Error bounds on the quadrupole moment Θ_zz of HgCl₂

HgCl₂ is linear, in the order Cl–Hg–Cl along z. It has Cl–Hg = 2.31 Å. Ĥ is the Coulomb Hamiltonian of 12 electrons (42 more are frozen) in 9 orbitals: 7σg² 6σu² 3πu⁴ 3πg⁴ of Hartree–Fock (RHF) in def2-TZVP (whose core potential replaces a further 60 electrons, not counted in the labels), and the span of their 3 most occupied MP2 natural virtuals. Its rounded integrals define a finite-basis problem, not the continuum one. Energies are in mEh, with totals counted from E(RHF) = −1071.621 Eh. The Fock levels are 7σg −511, 6σu −479, 3πu −468, 3πg −446, 8σg 207 and 4πu 461. Percentages are uncertified weights of vectors in excitations i → a of the RHF determinant (only the largest are listed).

ψ is the lowest of 362 ¹Ag states (in D₂h), and A is the quadrupole moment Θ_zz, ½Σq(3z² − r²) over all charges q, about the centre of nuclear charge (in ea₀²). Operators are projected on these states. Enclose ⟨A⟩ in ψ from the means E, a and standard deviations σ, Δ of Ĥ, A in trial states φ: Ritz vectors in the Hartree–Fock determinant's Krylov spaces. A sharp floor under the second level may be used. Bounds are rounded outwards. Widths are taken from the printed bounds; other table entries, intermediate steps and diagnostics use unrounded values.

As an exception, ratios quoted in the text come from the printed numbers. Bounds on sin θ and the margin after ± are rounded up, and the worst-case cos θ down.

The one-electron matrix of A has the rounded eigenvalues −23.29 (×2), −21.49, −19.3, −17.39 (×2), −8.06 (×2), −2.6, and the nuclei and frozen electrons add 185.92. Filling the unrounded ones from either end with 6 pairs gives A₋ = −58.4 ≤ A ≤ A₊ = 40.4. Shell by shell, RHF gives 185.920 (nuclei and frozen electrons) − 2×10.367 (7σg) − 2×19.304 (6σu) − 4×17.035 (3πu) − 4×17.391 (3πg) ≈ −11.13. The determinant's Δ² = 4×7.49² (3πu → 4πu) + 2×9.30² (7σg → 8σg) ≈ 19.9², and its σ² = 199² is 25% 6σu 3πg → 8σg 4πu, 18% 7σg 3πu → 8σg 4πu and 16% 3πu² → 4πu². The second ¹Ag level (89% 7σg → 8σg), rounded down, is β = 465. A verified Cholesky factorization of Ĥ − β plus a rank-one term proves that only ψ lies below it (this step needs the whole matrix, and is not timed below).

Write ψ = φ cos θ + χ sin θ, with χ ⊥ φ. Any admixture of levels above β adds to the spread of φ's energy, so (Temple, Eckart) tan θ ≤ σ/(β − E), which for Krylov 2 is 53.24/(465 + 25.2): at worst, sin θ = 0.1080 and cos θ = 0.9941. If B ⪰ 0 has mean b in φ, Cauchy–Schwarz gives ⟨B⟩ ≥ ⟨ψ|B|φ⟩²/b ≥ (b cos θ − Δ sin θ)²/b for a positive bracket (Weinhold). Here a = −11.05 and Δ = 18.01. For B = A + 58.4 the bracket is 47.35×0.9941 − 18.01×0.1080 = 45.13, so ⟨A⟩ ≥ −58.4 + 45.13²/47.35 ≈ −15.4. For B = 40.4 − A the bracket is 51.45×0.9941 − 18.01×0.1080 = 49.20, so ⟨A⟩ ≤ 40.4 − 49.20²/51.45 ≈ −6.6. Without Δ, the bound a ± (A₊ − A₋) sin θ = −11.05 ± 10.7 is 2.4 times as wide.

The same steps for each trial state, with the milliseconds taken to find it, give:
φ | dimension | ms | E | σ | a | Δ | sin θ ≤ | lower | upper
RHF | 1 | <0.1 | 0.0 | 199 | −11.13 | 19.9 | 0.395 | −31.6 | 10.2
Krylov 2 | 2 | 0.7 | −25.2 | 53.2 | −11.05 | 18.0 | 0.108 | −15.4 | −6.6
Krylov 4 | 4 | 1 | −26.6 | 13.1 | −10.73 | 17.9 | 0.0266 | −11.8 | −9.7
Krylov 6 | 6 | 2 | −26.7 | 3.86 | −10.55 | 17.9 | 0.00785 | −10.84 | −10.26
Krylov 8 | 8 | 3 | −26.7 | 1.15 | −10.47 | 17.9 | 0.00234 | −10.56 | −10.38
Krylov 12 | 12 | 4 | −26.7 | 0.101 | −10.460 | 17.9 | 0.000206 | −10.468 | −10.452
Krylov 16 | 16 | 5 | −26.7 | 0.00217 | −10.46069 | 17.9 | 4.43×10⁻⁶ | −10.46085 | −10.46053

The RHF value, −11.126405, is first excluded by Krylov 6, and Krylov 16 proves that correlation in this space raises ⟨A⟩ by 0.66555 to 0.66588 ea₀². ⟨A⟩ is negative, as Krylov 2 is the first to prove. The width at Krylov 16 is 0.048% of 0.665, the distance from RHF's −11.126 to the uncertified true −10.461.

Diagonalization (uncertified) gives E₀ = −26.68 and ⟨A⟩ = −10.460700, and locates the slack. For some of the trial states, the table compares the bound on sin θ that an exact E₀ would allow with the true value, and then shows what the error χ is made of and how much it changes ⟨A⟩:
φ | E − E₀ | Eckart's √((E − E₀)/(β − E₀)) | true sin θ | χ | cosine of χ and (A − a)φ | linear term, sin 2θ ⟨χ, Aφ⟩ | ⟨A⟩ − a
Krylov 2 | 1.5 | 0.055 | 0.033 | 43% doubles | 0.50 | 0.59 | 0.59
Krylov 4 | 0.088 | 0.014 | 0.0093 | 63% singles | 0.82 | 0.27 | 0.27
Krylov 6 | 0.0091 | 0.0044 | 0.0033 | 79% singles | 0.77 | 0.092 | 0.092
Krylov 8 | 0.00088 | 0.0014 | 0.0011 | 83% singles | 0.33 | 0.013 | 0.013

At Krylov 4, the bound on sin θ is 2.9 times the truth: it allows for an error only 492 above E₀, while the root-mean-square excitation is 1410.

With Krylov 16's sin θ ≤ 4.43×10⁻⁶, other observables are bounded too:
observable | range | RHF | a | Δ | lower | upper
number of promoted electrons, the total occupation of the orbitals that RHF leaves empty | [0, 6] | 0 | 0.0373018 | 0.273 | 0.0372994 | 0.0373043
kinetic energy, ½Σp² over the 12 active electrons (in Eh) | [19.6, 32.9] | 25.6166 | 25.551728 | 2.34 | 25.551707 | 25.551749